Raising a lower bound with T1 and T2 operators, a few at a time: 6 electrons in 5 orbitals of the molecule N=CC=C=O

The molecule C₃H₃NO (SMILES N=CC=C=O, with its heavy atoms numbered from the left). Bond lengths in Å: C3–C4 1.30; C4–O 1.16. We keep 6 electrons in 5 localized RHF/6-31G orbitals, and freeze the other 30. Filled in the mean field: 1 = σ(C3–C4), 2 = p(O), 3 = π(C3–C4). Empty: 4 = π*(C3–C4–O), 5 = σ*(C3–C4).

Let a_p and b_p remove an up and a down electron from orbital p, and E_pq = a_p†a_q + b_p†b_q. Then H = Σ h_pq E_pq + ½ Σ (pq|rs) (E_pq E_rs − δ_qr E_ps) is defined by these rounded integrals, with h_pq = h_qp and (pq|rs) = (qp|rs) = (rs|pq). Any others are set to zero. That can drop small repulsion integrals, apart from their mean field, which we add to h. With that and the rounding, this H is only a model of the active space. Energies are in millihartree.
h11 = −3373, h22 = −2465, h33 = −2431, h44 = −2230, h55 = −1942, h15 = 83, h23 = −172, h24 = 87, h34 = 161
(11|11) = 759, (11|22) = 315, (11|33) = 513, (11|44) = 510, (11|55) = 698, (22|22) = 695, (22|33) = 275, (22|44) = 409, (22|55) = 307, (33|33) = 463, (33|44) = 438, (33|55) = 514, (44|44) = 493, (44|55) = 513, (55|55) = 705
(12|12) = 3, (13|13) = 64, (14|14) = 30, (15|15) = 144, (23|23) = 15, (24|24) = 87, (25|25) = 4, (34|34) = 116, (35|35) = 29, (45|45) = 40
(11|15) = −25, (11|23) = 20, (11|24) = −75, (11|34) = −26, (22|15) = −49, (22|23) = 18, (22|24) = 141, (22|34) = −82, (33|15) = 22, (33|24) = −62, (33|34) = 29, (44|15) = −37, (44|23) = 23, (44|24) = −29, (44|34) = −42, (55|15) = 13, (55|23) = 10, (55|24) = −76, (55|34) = 9
(12|13) = 6, (12|14) = −9, (12|25) = −2, (12|35) = −7, (12|45) = 6, (13|14) = −17, (13|25) = −13, (13|35) = 7, (13|45) = 46, (14|25) = 5, (14|35) = 25, (14|45) = −16, (15|23) = −31, (15|24) = 4, (15|34) = 99, (23|24) = −9, (23|34) = −38, (24|34) = −5, (25|45) = −11, (35|45) = 2

E₀ is the lowest energy of this finite-basis H for N↑ = 3 up and N↓ = 3 down electrons. Write u_p = a_p†a_p and d_p = b_p†b_p for the occupations. ⟨H⟩ is linear in the moments, the expectation values of normal-ordered products, which make up the reduced density matrices (RDMs). As H is real, we can take the state to be real, so that a product and its adjoint have the same moment. We also average every state over exchanging up and down, so that ⟨d1⟩ = ⟨u1⟩ and so on. Minimizing ⟨H⟩ over all values of the moments that meet a chosen set of necessary conditions is a semidefinite program, and gives a lower bound (the variational 2-RDM method, or bootstrap).

The N-representability conditions that we impose are:
- Sum rules: ⟨(N↑ − 3)X⟩ = ⟨(N↓ − 3)X⟩ = 0, where X is 1, a_p†a_q or b_p†b_q.
- The square O†O has ⟨O†O⟩ ≥ 0 for every real combination O of the operators in a chosen basis, so that their moment matrix ⟨A†B⟩ is positive semidefinite. It has a block for each way of changing N↑ and N↓, up to exchanging them: a†a (with b†b and 1), a†b, aa, ba, a†a†, a†b†, a and a†. Complete blocks give the P (pair), Q (hole pair) and G (particle–hole) conditions.

For a cubic operator O, the three-body terms cancel in the anticommutator {O†, O} = O†O + OO†, which we take as its square. So ⟨{O†, O}⟩ ≥ 0 is one more condition on the same moments (Erdahl). Cubic operators in the basis get blocks of their own, with entries ⟨{A†, B}⟩. The blocks are a†aa (with b†ba) and b†aa, which if complete give the T2 condition, and aaa and baa, which give T1. As in the T2′ condition, block a†aa can also take linear operators L′ and L″, through ⟨(O + L′)†(O + L′) + (O + L″)(O + L″)†⟩ ≥ 0. We still write this as ⟨{O†, O}⟩, counting L′ and L″ among O's terms and marking them, as in a1′ and a1″.

This H is small enough to diagonalize, so we do that first. To make a trial state, we take the main kets of the exact lowest state, and optimize and round their amplitudes. This trial state, which we don't normalize, gives an upper bound. In its kets, pq creates the singlet pair a_p†b_q† + a_q†b_p†, and pp creates a_p†b_p†.
ψ = 1000|11 22 33⟩ − 124|11 22 44⟩ − 62|11 33 44⟩ − 47|22 33 55⟩ − 27|15 22 34⟩ − 24|11 22 34⟩ − 24|11 23 44⟩ + 19|13 22 45⟩ − 14|11 22 55⟩ − 14|22 33 44⟩ + 10|22 44 55⟩ − 6|11 24 33⟩ + 6|15 22 33⟩ − 6|15 22 44⟩ − 4|15 23 44⟩ + 3|33 44 55⟩ + 2|22 34 55⟩ + |23 44 55⟩
Its energy is U ≈ −10414.769, and its correlation energy, counted from its first ket, is 42. The orbitals hold 1.99, 1.99, 1.96, 0.05 and 0.01 electrons. By the gap we mean U minus the lower bound, and by a gain or loss a rise or fall of the lower bound. We also use E₀ to judge our progress and decide when to stop.

We start with every linear and quadratic operator in the basis. The bound is then −10415.892.

At each step we look for single operators or small groups that would rule out the current minimizer, and shortlist them, mainly by cheap estimates that use ψ. We try each candidate by solving again, and keep the one that raises the bound most per operator. Those that we show or work through are picked afterwards: the winner, and a sample that favours large gains and violations. Choices are made before rounding, and ties or very near ties are broken arbitrarily. Gains, losses and computed bounds follow from the rounded gaps, so a very small gain or loss shows as zero. Moments, matrix entries, weights and other diagnostics are each rounded from unrounded values, so they can disagree in the last digits, or show as zero when small. Numbers are computed in floating point unless they are called proved. Proved bounds are rounded outwards, and the windows between them come from the printed numbers, as do percentages. By the minimizer we mean the optimal moments, taken near their analytic centre if they aren't unique.

The dual solution is a certificate: it writes ⟨H⟩ as the bound plus nonnegative terms, such as weighted squares. A term's slack is its value in ψ, so the slacks add up to the gap and show where the bound, or ψ, falls short. In a tight certificate, an operator's square can therefore have a large weight only if the operator nearly annihilates ψ. A certificate's split into squares isn't unique, so squares that we quote in different places can come from different splits. In tables, O combines the new operators, and perhaps some already in the basis, so that its square has a negative average at the minimizer.

Step 1. The gap is 1.123. We try 12 candidates, and show 6.
Terms with most slack, taking at most one from each block: the square of a1†a5 + b1†b5 + 0.74 a3†a4 + 0.74 b3†b4 + … with weight 317 has 0.19; the square of a5†b5 + 0.78 a1†b1 + 0.64 a4†b4 + 0.56 a3†b4 + … with weight 183 has 0.08.
add | O | ⟨{O†, O}⟩ | in ψ | gain
b4†a5a1 | b4†a5a1 | −0.00061 | 0.00038 | 0.048
b4†a5a1, b4†a4a3, b5†a5a3 | b4†a5a1 − 0.4 b4†a4a3 − 0.4 b5†a5a3 | −0.0016 | 0.00004 | 0.236
b4†a5a1, b5†a5a3 | b4†a5a1 − 0.3 b5†a5a3 | −0.0012 | 0.00001 | 0.157
b5a3a1, b3a5a1 | b3a5a1 + 0.6 b5a3a1 | −0.0010 | 0.00005 | 0.040
b3a5a1 | b3a5a1 | −0.00021 | 0.00070 | 0.006
b5a5a1, b5a4a3, b4a5a3 | b5a5a1 − b5a4a3 + 0.6 b4a5a3 | −0.0020 | 0.00029 | 0.159
We keep b4†a5a1, b4†a4a3 and b5†a5a3.

Step 2. The gap is 0.887. We try 25 candidates, and show 8.
Slack in each block or other part of the certificate, leaving out any that rounds to zero: a†a 0.59, a†b 0.08, ba 0.03, a†a† 0.03, a†b† 0.14, b†aa 0.02.
The minimizer has ⟨u3d4⟩ = 0.0074 (0.0079 in ψ) and ⟨u1u4⟩ = 0.0229 (0.0225 in ψ). For A = b1†b4a3, B = b1†b3a3 and C = b5†b4a4,
⟨{A†, A}⟩ = ⟨u1⟩ − ⟨u1u4⟩ − ⟨u1d3⟩ + ⟨u3d4⟩ = 0.0007
⟨{A†, B}⟩ = −⟨u1a3†a4⟩ + ⟨d3a3†a4⟩ = −0.0040, ⟨{B†, B}⟩ = ⟨u1⟩ − ⟨u1u3⟩ − ⟨u1d3⟩ + ⟨u3d3⟩ = 0.017
⟨{A†, C}⟩ = −⟨a1†b4†b3a5⟩ = −0.0045, ⟨{B†, C}⟩ = 0, ⟨{C†, C}⟩ = ⟨u5⟩ − ⟨u4u5⟩ + ⟨u4d4⟩ − ⟨u4d5⟩ = 0.022
So O = A + 0.2B + 0.2C has ⟨{O†, O}⟩ = −0.0011, against 0.00093 in ψ.
Adding b1†b3a3, b1†b4a3 and b5†b4a4 gains 0.048, though none of them helps alone.
Other candidates:
add | O | ⟨{O†, O}⟩ | in ψ | gain
b1†a3a1 | b1†a3a1 − 0.5 b5†a5a3 | −0.0010 | 0.00006 | 0.201
b2†a4a2 | b4†a4a3 + 0.4 b5†a5a3 + 0.3 b2†a4a2 | −0.000054 | 0.000021 | 0.014
b3†a3a1, b3†a4a1, b4†a5a4 | b4†a5a4 + 0.6 b3†a3a1 − 0.4 b3†a4a1 | −0.0015 | 0.00073 | 0.098
b3†a5a1 | b3†a5a1 | −0.000094 | 0.00038 | 0.004
b5†a5a4 | b4†a4a3 + 0.3 b5†a5a3 + 0.3 b5†a5a4 | −0.000056 | 0.00014 | 0.007
b5a3a1, b1a5a3 | b5a3a1 + 0.5 b1a5a3 | −0.00080 | 0.000056 | 0.116
b5a4a1, b1a5a4 | b1a5a4 + 0.5 b5a4a1 | −0.0010 | 0.00006 | 0.162
We keep b1†a3a1, which takes two electrons from σ(C3–C4) and π(C3–C4) and puts one into σ(C3–C4).

Step 3. The gap is 0.686. We try 23 candidates, and show 9.
Terms with most slack: the square of a1†a5 + b1†b5 + 0.98 a3†a4 + 0.98 b3†b4 + … with weight 204 has 0.19; the square of a1†a5† + 0.72 a3†a4† + 0.18 a2†a4† + 0.08 a2†a3† with weight 554 has 0.043.
The minimizer has ⟨u4d4⟩ = 0.0206 (0.0202 in ψ) and ⟨a4†b5†b4a5⟩ = 0.00192 (0.00170 in ψ; coefficient 80 in ⟨H⟩, counting every term with this moment). For A = b4†a4a3, B = b5†a5a3 and C = b2†a4a2,
⟨{A†, A}⟩ = ⟨u4⟩ + ⟨u3u4⟩ − ⟨u3d4⟩ − ⟨u4d4⟩ = 0.000867
⟨{A†, B}⟩ = −⟨a4†b5†b4a5⟩ = −0.001918, ⟨{B†, B}⟩ = ⟨u5⟩ + ⟨u3u5⟩ − ⟨u3d5⟩ − ⟨u5d5⟩ = 0.00424
⟨{A†, C}⟩ = −⟨a2†b3†b2a4⟩ = −0.00019, ⟨{B†, C}⟩ = 0, ⟨{C†, C}⟩ = ⟨u2⟩ + ⟨u2u4⟩ − ⟨u2d2⟩ − ⟨u2d4⟩ = 0.00056
So O = A + 0.4B + 0.3C has ⟨{O†, O}⟩ = −0.000053, against 0.000021 in ψ.
Adding b2†a4a2 gains 0.013.
Other candidates:
add | O | ⟨{O†, O}⟩ | in ψ | gain
b1†a4a1 | b4†a4a3 + 0.7 b1†a3a1 + 0.1 b1†a4a1 | −0.000077 | 0.000051 | 0.023
b1†a5a3 | b4†a4a3 + 0.8 b1†a3a1 − 0.05 b1†a5a3 | −0.000049 | 0.000064 | 0.023
b3†a4a3 | b4†a4a3 + 0.8 b1†a3a1 − 0.4 b3†a4a3 | −0.00019 | 0.000066 | 0.034
b3†a4a3, b4†a3a2, b5†a5a4 | b3†a4a3 + 0.8 b5†a5a4 − 0.02 b4†a3a2 | −0.00067 | 0.00012 | 0.094
b3†a4a3, b5†a5a4 | b3†a4a3 + 0.9 b5†a5a4 | −0.00019 | 0.00073 | 0.048
b5a3a1, b5a4a1, b3a5a1 | b3a5a1 + 0.7 b5a3a1 + 0.1 b5a4a1 | −0.00062 | 0.000016 | 0.058
b5a3a1, b3a5a1 | b3a5a1 + 0.7 b5a3a1 | −0.00054 | 0.000049 | 0.045
b3a5a1, b1a5a3 | b3a5a1 − 0.5 b1a5a3 | −0.00031 | 0.000056 | 0.032
We keep b3†a4a3, which takes two electrons from π(C3–C4) and π*(C3–C4–O) and puts one into π(C3–C4).

Step 4. The gap is 0.652. We try 21 candidates, and show 4.
Slack by part: a†a 0.47, a†b 0.06, ba 0.02, a†a† 0.04, a†b† 0.05, b†aa 0.01.
The minimizer has ⟨a3†b5†b3a5⟩ = −0.0014 (−0.0010 in ψ; coefficient 58 in ⟨H⟩) and ⟨u4d5⟩ = 0.0030 (0.0026 in ψ). For A = b3†a4a3, B = b5†a5a4 and C = b5†a5a3,
⟨{A†, A}⟩ = ⟨u3⟩ + ⟨u3u4⟩ − ⟨u3d3⟩ − ⟨u3d4⟩ = 0.00121
⟨{A†, B}⟩ = ⟨a3†b5†b3a5⟩ = −0.00142, ⟨{B†, B}⟩ = ⟨u5⟩ + ⟨u4u5⟩ − ⟨u4d5⟩ − ⟨u5d5⟩ = 0.00149
⟨{A†, C}⟩ = −⟨a3†b5†b4a5⟩ = 0.0003, ⟨{B†, C}⟩ = ⟨u5a3†a4⟩ − ⟨d5a3†a4⟩ = 0.0003, ⟨{C†, C}⟩ = ⟨u5⟩ + ⟨u3u5⟩ − ⟨u3d5⟩ − ⟨u5d5⟩ = 0.004
So O = A + 0.9B − 0.1C has ⟨{O†, O}⟩ = −0.00021, against 0.00068 in ψ.
Adding b5†a5a4 gains 0.014.
Other candidates:
add | O | ⟨{O†, O}⟩ | in ψ | gain
b4†a3a2, b5†a5a4 | b3†a4a3 + 0.8 b5†a5a4 − 0.02 b4†a3a2 | −0.00062 | 0.00012 | 0.060
b5a3a1, b5a4a1, b3a5a1 | b3a5a1 + 0.7 b5a3a1 + 0.1 b5a4a1 | −0.00057 | 0.000016 | 0.050
b5a3a1, b3a5a1 | b3a5a1 + 0.7 b5a3a1 | −0.00050 | 0.000049 | 0.042
We keep b4†a3a2 and b5†a5a4. To see why b3†a4a3 and b4†a3a2 go together, note that b3†a4a3|11 23 44⟩ = −b4†a3a2|11 22 33⟩. These kets have amplitudes −24 and 1000 in ψ, so they cancel in b3†a4a3 − 0.024 b4†a3a2. Its square averages to 0.00073 in ψ, against 0.0013 for b3†a4a3 alone. The new certificate has b4†a3a2 in the square of b3†a4a3 + 0.73 b5†a5a4 + 0.49 b4†a4a3 − 0.03 b4†a3a2 + …, with weight 123, and its cross terms with b4†a3a2 supply −6.5 of the coefficient −20 of ⟨a2†b3†b4a4⟩ in ⟨H⟩.

Step 5. The gap is 0.592. We try 22 candidates, and show 5.
Gains from some candidates: b1†a4a1 → 0.002; b1†a4a1, b1†a5a3, b3†a5a1 and b5†a3a1 → 0.078; b1†a5a3, b3†a5a1 and b5†a3a1 → 0.057; b3†a3a2 → 0.008; b1a5a1, b5a5a1, b3a5a3 and b3a5a4 → 0.031.
A larger group can help where its members can't. So when progress is slow, we may also add many of a block's operators at once, and repeatedly drop those that the certificate needs least. Of the groups along the way that are small enough for one step (never over 14) and keep over 15% of the gain that the pruning starts with, we take the one that gains most per operator. Blocks that are hardly violated or lack fewer than four operators are left out. A dash means that the operators added gain too little to be worth pruning, or that pruning left no such group. In block a†aa the pruning starts from only 64 of the missing operators.
block | lowest eigenvalue if complete | missing operators | gain from all | group left by pruning | its gain | per operator
a†aa | −0.0014 | 185 | 0.559 | u1a5, u2a1, u4a1, a4†a5a3, b1†b3a3, d2a1, d3a1, b3†b4a1, b3†b1a4, d4a1, b4†b5a3, b4†b1a4, b4†b3a5, a1′ | 0.031 | 0.0022
b†aa | −0.00061 | 43 | 0.403 | b1†a5a3, b2†a5a4, b3†a3a1, b3†a4a1, b3†a5a1, b3†a5a4, b4†a2a1, b4†a4a1, b4†a5a3, b5†a3a1, b5†a5a1 | 0.216 | 0.020
baa | −0.00056 | 50 | 0.349 | b2a2a1, b3a2a1, b2a3a1, b3a3a1, b5a3a1, b4a4a1, b3a5a1, b5a5a1, b3a5a3, b4a5a3, b3a5a4, b4a5a4 | 0.149 | 0.012
We keep b1†a5a3, b2†a5a4, b3†a3a1, b3†a4a1, b3†a5a1, b3†a5a4, b4†a2a1, b4†a4a1, b4†a5a3, b5†a3a1 and b5†a5a1.

Step 6. The gap is 0.376. We try 29 candidates, and show 4.
Slack by part: a†a 0.241, a†b 0.029, ba 0.012, a†a† 0.006, a†b† 0.041, b†aa 0.047.
Terms with most slack: the square of a1†a5 + b1†b5 + 0.51 a3†a4 + 0.51 b3†b4 + … with weight 446 has 0.14.
The minimizer has ⟨u5⟩ = 0.00589 (0.00566 in ψ). For A = b5a5a1, B = b3a5a4 and C = b4a5a4,
⟨{A†, A}⟩ = 1 − ⟨u1⟩ − 2⟨u5⟩ + ⟨u1u5⟩ + ⟨u1d5⟩ + ⟨u5d5⟩ = 0.000341
⟨{A†, B}⟩ = ⟨a1†b5†b3a4⟩ = −0.000737, ⟨{B†, B}⟩ = 1 − ⟨u3⟩ − ⟨u4⟩ − ⟨u5⟩ + ⟨u3d4⟩ + ⟨u3d5⟩ + ⟨u4u5⟩ = 0.00208
⟨{A†, C}⟩ = ⟨a1†b5†b4a4⟩ = −0.0001, ⟨{B†, C}⟩ = −⟨a3†a4⟩ + ⟨d4a3†a4⟩ + ⟨d5a3†a4⟩ = 0.0259, ⟨{C†, C}⟩ = 1 − 2⟨u4⟩ − ⟨u5⟩ + ⟨u4u5⟩ + ⟨u4d4⟩ + ⟨u4d5⟩ = 0.97
So O = A + 0.5B − 0.014C has ⟨{O†, O}⟩ = −0.000046, against 0.000012 in ψ.
Adding b5a5a1, b3a5a4 and b4a5a4 gains 0.010, though none of them helps alone.
Other candidates:
add | O | ⟨{O†, O}⟩ | in ψ | gain
b3†a3a2 | b3†a4a3 + 0.6 b5†a5a4 − 0.1 b1†a3a1 − 0.1 b3†a3a2 − 0.02 b4†a3a2 | −0.000043 | 0.000031 | 0.009
b4†a3a1 | b4†a5a3 + 0.9 b4†a4a1 − 0.3 b3†a3a1 − 0.07 b3†a5a4 + 0.04 b4†a3a1 + 0.024 b2†a5a4 | −0.000079 | 0.00022 | 0.031
b4†a5a4 | b4†a5a4 − 0.6 b4†a4a1 − 0.5 b4†a5a3 − 0.4 b3†a4a1 + 0.06 b3†a5a4 − 0.01 b4†a2a1 | −0.00015 | 0.00022 | 0.018
We keep b4†a3a1, which takes two electrons from σ(C3–C4) and π(C3–C4) and puts one into π*(C3–C4–O).

Step 7. The gap is 0.345. We try 30 candidates, and show 6.
For A = b5†a5a1, B = b3†a3a1, C = b2†a3a1 and D = b4†a3a1,
⟨{A†, A}⟩ = ⟨u5⟩ + ⟨u1u5⟩ − ⟨u1d5⟩ − ⟨u5d5⟩ = 0.000707
⟨{A†, B}⟩ = −⟨a3†b5†b3a5⟩ = 0.001060, ⟨{B†, B}⟩ = ⟨u3⟩ + ⟨u1u3⟩ − ⟨u1d3⟩ − ⟨u3d3⟩ = 0.00259
⟨{A†, C}⟩ = −⟨a2†b5†b3a5⟩ = 0.00007, ⟨{B†, C}⟩ = ⟨a2†a3⟩ − ⟨d1a2†a3⟩ − ⟨d3a2†a3⟩ = −0.00139, ⟨{C†, C}⟩ = ⟨u2⟩ + ⟨u1u3⟩ − ⟨u1d2⟩ − ⟨u2d3⟩ = 0.0047
⟨{A†, D}⟩ = −⟨a3†b5†b4a5⟩ = 0.0002, ⟨{B†, D}⟩ = ⟨a3†a4⟩ − ⟨d1a3†a4⟩ − ⟨d3a3†a4⟩ = 0.0243, ⟨{C†, D}⟩ = ⟨a2†a4⟩ − ⟨d1a2†a4⟩ − ⟨d3a2†a4⟩ = 0.0056, ⟨{D†, D}⟩ = ⟨u4⟩ + ⟨u1u3⟩ − ⟨u1d4⟩ − ⟨u3d4⟩ = 0.97
So O = A − 0.7B − 0.2C + 0.02D has ⟨{O†, O}⟩ = −0.000066, against 0.000083 in ψ.
Adding b2†a3a1 gains 0.023.
Other candidates:
add | O | ⟨{O†, O}⟩ | in ψ | gain
b1†a5a1 | b1†a5a1 − 0.6 b5†a5a1 − 0.4 b3†a4a1 − 0.3 b4†a4a1 + 0.02 b4†a3a1 − 0.014 b4†a2a1 | −0.000069 | 0.000022 | 0.005
b1†a5a1, b1†a4a3, b3†a2a1 | b5†a5a1 − 0.8 b3†a3a1 − 0.5 b1†a5a1 + 0.4 b1†a4a3 + 0.3 b3†a4a1 + 0.15 b3†a2a1 | −0.00018 | 0.000062 | 0.031
b1†a4a3, b3†a2a1 | b5†a5a1 − 0.8 b3†a3a1 + 0.7 b1†a4a3 + 0.2 b3†a4a1 + 0.15 b3†a2a1 | −0.00013 | 0.000070 | 0.027
b3†a2a1 | b5†a5a1 − 0.7 b3†a3a1 + 0.13 b3†a2a1 + 0.07 b3†a4a1 + 0.01 b4†a3a1 | −0.000046 | 0.000036 | 0.023
b4†a5a4 | b4†a5a4 − 0.9 b5†a5a1 − 0.4 b3†a4a1 + 0.4 b4†a5a3 + 0.025 b4†a3a1 + 0.02 b2†a5a4 | −0.000081 | 0.00019 | 0.008
We keep b2†a3a1, which takes two electrons from σ(C3–C4) and π(C3–C4) and puts one into p(O). Since b2†a3a1 puts an electron into the nearly full p(O), and its adjoint puts an electron into the nearly full σ(C3–C4), both nearly annihilate ψ, and its square averages to only 0.0046 there. The new certificate has b2†a3a1 in the square of b5†a5a1 − 0.74 b3†a3a1 + 0.65 b4†a4a1 − 0.25 b2†a3a1 + …, with weight 244.

Step 8. The gap is 0.322. We try 28 candidates.
As a check, we then solve for each operator not yet in block b†aa, with these gains: b1†a2a1 → 0.000; b1†a4a1 → 0.004; b1†a5a1 → 0.004; b1†a3a2 → 0.000; b1†a4a2 → 0.000; b1†a5a2 → 0.004; b1†a4a3 → 0.004; b1†a5a4 → 0.003; b2†a2a1 → 0.006; b2†a4a1 → 0.017; b2†a5a1 → 0.004; b2†a3a2 → 0.002; b2†a4a2 → 0.001; b2†a5a2 → 0.009; b2†a4a3 → 0.003; b2†a5a3 → 0.016; b3†a2a1 → 0.007; b3†a3a2 → 0.008; b3†a4a2 → 0.000; b3†a5a2 → 0.009; b3†a5a3 → 0.005; b4†a4a2 → 0.005; b4†a5a2 → 0.006; b4†a5a4 → 0.001; b5†a2a1 → 0.000; b5†a4a1 → 0.002; b5†a3a2 → 0.000; b5†a4a2 → 0.000; b5†a5a2 → 0.000; b5†a4a3 → 0.000.
The best of these is also the best of our candidates. We keep b2†a4a1, which takes two electrons from σ(C3–C4) and π*(C3–C4–O) and puts one into p(O). Since b2†a4a1 puts an electron into the nearly full p(O), and its adjoint puts an electron into the nearly full σ(C3–C4), both nearly annihilate ψ, and its square averages to only 0.0085 there. The new certificate has b2†a4a1 in the square of b4†a5a3 + 0.74 b4†a4a1 − 0.65 b3†a3a1 − 0.09 b2†a4a1 + …, with weight 388, and its cross terms with b2†a4a1 supply −46 of the coefficient −152 of ⟨a2†b3†b4a3⟩ in ⟨H⟩.

Step 9. The gap is 0.305. We try 34 candidates, and show 7.
Gains from some candidates: b1†a5a1 → 0.006; b1†a5a1, b1†a3a2, b1†a4a3 and b3†a2a1 → 0.018; b1†a5a2, b2†a5a1, b2†a4a3, b5†a2a1 and b5†a4a1 → 0.037; b1†a4a3 → 0.004; b3†a3a2 → 0.006; b4†a5a2 → 0.006; b2a4a1, b5a5a1, b2a5a3, b3a5a3 and b4a5a3 → 0.013.
We again add many operators at once and prune them. In block a†aa the pruning starts from only 64 of the missing operators.
block | lowest eigenvalue if complete | missing operators | gain from all | group left by pruning | its gain | per operator
a†aa | −0.00057 | 185 | 0.272 | – | – | –
b†aa | −0.00021 | 29 | 0.116 | b1†a4a1, b1†a5a1, b1†a3a2, b1†a4a3, b2†a2a1, b2†a5a2, b3†a2a1, b4†a5a2, b4†a5a4, b5†a4a2 | 0.073 | 0.0073
baa | −0.00030 | 50 | 0.092 | b1a2a1, b1a3a1, b5a4a1, b2a5a1, b4a5a1, b2a3a2, b3a3a2, b4a3a2, b5a5a2, b2a4a3, b4a4a3, b5a5a3, b1a5a4, b5a5a4 | 0.043 | 0.0031
We keep b1†a5a2, b2†a5a1, b2†a4a3, b5†a2a1 and b5†a4a1.

Step 10. The gap is 0.268. We try 33 candidates, and show 3.
Terms with most slack: the square of a1†a5 + b1†b5 + 0.34 a3†a4 + 0.34 b3†b4 + … with weight 598 has 0.12.
add | O | ⟨{O†, O}⟩ | in ψ | gain
b1†a2a1, b1†a4a1, b3†a3a2 | b3†a4a3 + 0.4 b1†a4a1 − 0.2 b3†a3a2 + 0.1 b1†a2a1 − 0.02 b4†a3a2 | −0.000039 | 0.000031 | 0.021
b1†a2a1, b1†a4a1, b3†a3a2, b3†a4a2 | b3†a4a3 + 0.4 b1†a4a1 − 0.2 b3†a3a2 + 0.1 b1†a2a1 + 0.05 b3†a4a2 − 0.026 b4†a3a2 | −0.000042 | 0.000030 | 0.029
b1†a4a1, b3†a3a2, b5†a5a2 | b3†a4a3 + 0.4 b1†a4a1 − 0.1 b1†a3a1 − 0.1 b3†a3a2 + 0.04 b5†a5a2 − 0.02 b4†a3a2 | −0.000042 | 0.000011 | 0.020
We keep b1†a2a1, b1†a4a1, b3†a3a2 and b3†a4a2. Note that b3†a4a2|11 22 44⟩ = −b4†a3a2|11 22 33⟩. These kets have amplitudes −124 and 1000 in ψ, so they cancel in b3†a4a2 − 0.12 b4†a3a2. Its square averages to 0.00044 in ψ, against 0.015 for b3†a4a2 alone. The new certificate has b3†a4a2 in the square of b1†a3a1 + 0.86 b3†a4a2 + 0.51 b4†a4a3 + 0.5 b1†a4a1 + …, with weight 225.

Step 11. The gap is 0.239. We try 20 candidates, and show 1.
add | O | ⟨{O†, O}⟩ | in ψ | gain
b4†a5a4 | b4†a5a4 − 0.54 b3†a4a1 + 0.04 b4†a3a1 + 0.03 b3†a5a4 − 0.011 b4†a2a1 + 0.007 b2†a5a4 | −0.000033 | 0.000043 | 0.008
We keep b4†a5a4, which takes two electrons from π*(C3–C4–O) and σ*(C3–C4) and puts one into π*(C3–C4–O).

Step 12. The gap is 0.231. We try 19 candidates, and show 1.
add | O | ⟨{O†, O}⟩ | in ψ | gain
b1†a5a4 | (no short one found with round coefficients and a sizeable violation) | – | – | 0.008
We keep b1†a5a4, which takes two electrons from π*(C3–C4–O) and σ*(C3–C4) and puts one into σ(C3–C4).

Step 13. The gap is 0.223. We try 20 candidates, and show 1.
Slack by part: a†a 0.133, a†b 0.008, ba 0.007, a†a† 0.001, a†b† 0.036, b†aa 0.038.
add | O | ⟨{O†, O}⟩ | in ψ | gain
b2†a5a3 | (no short one found with round coefficients and a sizeable violation) | – | – | 0.003
We keep b2†a5a3, which takes two electrons from π(C3–C4) and σ*(C3–C4) and puts one into p(O). The new certificate has b2†a5a3 in the square of b3†a3a1 − 0.92 b5†a5a1 − 0.72 b4†a5a4 − 0.05 b2†a5a3 + …, with weight 231, and its cross terms with b2†a5a3 supply −23 of the coefficient −124 of ⟨a1†b2†b3a5⟩ in ⟨H⟩.

Step 14. The gap is 0.220. We try 16 candidates, and show 1.
add | O | ⟨{O†, O}⟩ | in ψ | gain
b2†a4a2 | (no short one found with round coefficients and a sizeable violation) | – | – | 0.004
We keep b2†a4a2, which takes two electrons from p(O) and π*(C3–C4–O) and puts one into p(O). Note that b2†a4a2|11 23 44⟩ = b4†a3a2|11 22 33⟩. These kets have amplitudes −24 and 1000 in ψ, so they cancel in b2†a4a2 + 0.024 b4†a3a2. Its square averages to 0.000029 in ψ, against 0.00059 for b2†a4a2 alone. The new certificate has b2†a4a2 in the square of b2†a4a2 + 0.5 b2†a4a3 + 0.36 b2†a5a1 + 0.25 b1†a3a1 + …, with weight 319.

Step 15. The gap is 0.216. We try 15 candidates, and show 1.
add | O | ⟨{O†, O}⟩ | in ψ | gain
b1†a4a3 | (no short one found with round coefficients and a sizeable violation) | – | – | 0.003
We keep b1†a4a3, which takes two electrons from π(C3–C4) and π*(C3–C4–O) and puts one into σ(C3–C4).

At step 13 we also tried adding many operators at once and pruning them, but got no better small group. With 35 operators added, the bound is −10414.982 and the gap is 0.213. We stop here to keep the program small.

Gains from completing one block: a†aa → 0.180; b†aa → 0.024; aaa → 0.000; baa → 0.018.
Completing every cubic block would leave a gap of 0.033.

A cheaper search takes the candidate with the highest score per operator at each step, without trying the others. Let −v be the lowest eigenvalue that the candidate's block would have at the minimizer, and s the average in ψ of that eigenvector's square. From the same start, each score picks up to 18 operators, and stops sooner if it finds no candidate that fits. These are its picks, and the gap after each:
By the violation v: b4†a5a1 → 1.075; b5†a5a3 → 0.966; b4†a4a3 → 0.887; b1†a3a1 → 0.686; b5a3a1 and b3a5a1 → 0.641; b3†a4a3 → 0.610; b1†a5a1, b4†a4a1, b4†a5a3 and b4†a5a4 → 0.580; b2†a5a4 → 0.561; b3†a5a4 → 0.554; b3†a4a1 → 0.521; b5†a5a1 → 0.488; b3†a2a1 and b3†a3a1 → 0.413; b4†a3a1 → 0.385.
By the relative violation v/(v + s): b4†a5a1 → 1.075; b5†a5a3 → 0.966; b4†a4a3 → 0.887; b1†a3a1 → 0.686; b3†a4a3 → 0.652; b2†a3a2 → 0.645; b3†a5a1 → 0.640; b1†a4a1 → 0.635; b2†a4a2 → 0.619; b5†a5a4 → 0.581; b4†a3a2 → 0.569; b3†a3a2 → 0.557; b1†a2a1 → 0.548; b2†a5a1 → 0.533; b2†a4a3 → 0.528; b1†a5a2 → 0.515; b5†a3a1 → 0.503; b1†a5a3 → 0.456.
By their product v²/(v + s): b4†a5a1 and b5†a5a3 → 0.966; b4†a4a3 → 0.887; b1†a3a1 → 0.686; b5a3a1 and b3a5a1 → 0.641; b3†a5a1 and b5†a5a4 → 0.596; b1a5a3 → 0.584; b1†a5a3 and b5†a3a1 → 0.545; b1a5a1, b5a4a3, b3a5a3 and b3a5a4 → 0.526; b5a5a1 → 0.502; b1†a4a1 → 0.491; b2†a3a2 → 0.480.
The search above, which also added many operators at once and pruned them, left 0.376 after 18 operators.

The sum-of-squares certificate for the conditions that we chose, rounded to rational numbers and verified in exact arithmetic, proves E₀ ≥ −10414.982. These are some of its main squares:
weight | operator | slack
588 | b1†a4a1 − 0.69 b5†a5a4 + 0.33 b3†a4a3 + 0.19 b1†a5a3 + … | 0.004
368 | b3†a4a3 − 0.62 b3†a4a2 − 0.44 b4†a5a1 − 0.24 b1†a3a1 + … | 0.005
318 | b4†a5a4 + 0.43 b1†a4a3 − 0.41 b3†a4a1 − 0.32 b3†a3a1 + … | 0.005
294 | b2†a4a3 + 0.76 b2†a4a2 + 0.76 b2†a5a1 − 0.29 b3†a4a2 + … | 0.005
187 | b4†a5a3 + 0.71 b4†a4a1 − 0.57 b3†a3a1 − 0.2 b2†a3a1 + … | 0.004
121 | b3†a4a2 + 0.65 b2†a4a2 + 0.59 b1†a3a1 − 0.23 b5†a5a3 + … | 0.004

With the trial state, we have proved −10414.982 ≤ E₀ ≤ −10414.768, a window of 0.214, or 0.51% of ψ's correlation energy. Our earlier diagonalization gave E₀ ≈ −10414.790, so the lower bound is off by 0.192 and the upper by 0.022.